CH₃ torsion in 2-methyl-1,3-dioxolane: the A–E splitting

The CH₃ group of 2-methyl-1,3-dioxolane (SMILES CC1OCCO1), in one puckered conformation, turns about its C–C bond. In cm⁻¹, on 2π-periodic functions,

H = −5.43 d²/dφ² + V, V = 1011(1 − cos 3φ)/2 + 8(1 − cos 6φ)/2.

V was fitted to MP2/def2-TZVP energies along a relaxed scan, and F = 5.43 comes from the reduced moment of inertia; the rounded numbers define H.

H mixes the waves exp(imφ) only within a class of m modulo 3. Let E_A and E_E be the lowest levels for m ≡ 0 and m ≡ 1, and bound δ = E_E − E_A. All claims are about this model, not about experiment.

Bounds, including derived ones, are rounded outwards (lower ones down, upper ones up). Widths, ratios and the difference of two Ritz values come from the printed numbers.

With c = cos 3φ, V = 513.5 − 505.5c − 8c² ≥ 0. The positive function exp(bc) has local energy Hψ/ψ = V + 48.87(bc − b²(1 − c²)). At b = 2.18 that is 281.2502 − 398.9634c + 224.2498c², least at c = 0.890, so by Barta's inequality both levels are at least 103.80.

In plane waves the diagonal is 5.43m² + 509.5, and m is coupled to m ± 3 by −252.75 and to m ± 6 by −2. For E_E keep the 5 waves m = −5, −2, 1, 4, 7, whose diagonal entries are 645.25, 531.22, 514.93, 596.38, 775.57. The lowest eigenvector of this block is about (0.272, 0.559, 0.634, 0.428, 0.167), and gives E_E ≤ 120.3.

Since V ≥ 0 and E_E ≤ 120.3, on the omitted waves H − E_E is at least the diagonal matrix 5.43m² − 120.3, which is 227.22 at m = −8, 422.7 at m = 10, 536.73 at m = −11 and 797.37 at m = 13, and larger beyond. Eliminating them (a Schur complement) therefore takes at most Σₘ H_am H_mb/(5.43m² − 120.3) from the block, as a matrix in a and b. The corners lose 252.75²/227.22 + 2²/536.73 = 281.16 at m = −5 and 252.75²/422.7 + 2²/797.37 = 151.13 at m = 7; the off-diagonal entries beside them lose 2.22 and 1.20, and the diagonal loses 0.0176 at m = −2 and 0.00946 at m = 4. With 74.4 subtracted from its diagonal, the lowered block has the positive pivots 289.7, 232.4, 161.8, 120.2, 0.075. So E_E ≥ 74.4.

Keeping more waves of least |m| in each class gives (fewer than 3 do not bound δ, and are left out):

waves | E_A | E_E | δ | width/final δ | time
3 | [−2583, 175] | ≤ 178.9 | no bound | – | 8 ms
5 | [91.6, 118.5] | [74.4, 120.3] | [−45, 29] | 2900000 | 10 ms
7 | [108.9, 110.2] | [108.4, 110.5] | [−1.8, 1.6] | 130000 | 30 ms
9 | [109.459, 109.500] | [109.447, 109.520] | [−0.06, 0.07] | 5100 | 40 ms
11 | [109.47185, 109.47261] | [109.4716, 109.4733] | [−0.0011, 0.0015] | 100 | 60 ms
13 | [109.4720306, 109.4720394] | [109.472053, 109.472075] | [1.3×10⁻⁵, 4.5×10⁻⁵] | 1.3 | 100 ms
15 | [109.472032193, 109.472032258] | [109.47205762, 109.47205781] | [2.536×10⁻⁵, 2.562×10⁻⁵] | 0.010 | 100 ms
17 | [109.47203220291, 109.47203220323] | [109.47205765361, 109.47205765461] | [2.54503×10⁻⁵, 2.54517×10⁻⁵] | 5.5×10⁻⁵ | 100 ms

With 3 waves the omitted floor, 135.75 at |m| = 5, is not above the rounded upper bound 178.9, so E_E has no Schur bound. Barta's bound misses E_A by 5.7, or 220000 times δ, and the Schur bound overtakes it with 7 waves. The two levels' brackets separate with 13 waves. The difference of two Ritz values is no bound: with 11 waves it is 0.00069. For 2-methyl-1,3-dioxolane the splitting is 762.98 to 763.03 kHz, 4.69×10⁻⁶ of the free rotor's value 5.43 cm⁻¹.

Changing one thing at a time:

change | waves | E_A | δ | lower end/2.54503×10⁻⁵
CD₃ (F = 2.83) | 23 | [79.727, 79.728] | [1.916×10⁻⁸, 1.917×10⁻⁸] | 0.000753
CT₃ (F = 1.96) | 27 | [66.600, 66.601] | [1.065×10⁻¹⁰, 1.066×10⁻¹⁰] | 4.18×10⁻⁶
cos 6φ term dropped | 17 | [107.99, 108.00] | [2.70700×10⁻⁵, 2.70708×10⁻⁵] | 1.06
coefficient 1011 lowered to 860 | 17 | [100.92, 100.93] | [9.200×10⁻⁵, 9.201×10⁻⁵] | 3.61
coefficient 1011 raised to 1200 | 19 | [119.32, 119.33] | [5.724×10⁻⁶, 5.725×10⁻⁶] | 0.225

Without the term in cos 6φ H is Mathieu's operator with q = 1011/48.87 ≈ 20.6875. The deep-well formula 293.22·√(2/π)·q^(3/4)·exp(−4√q) gives 2.848×10⁻⁵, which is 1.05 times the certified 2.70700×10⁻⁵.

Gaps and ratios use the printed bounds unless stated. Intermediate decimals and uncertified values are each rounded from full precision. The final splitting is the row with 17 waves.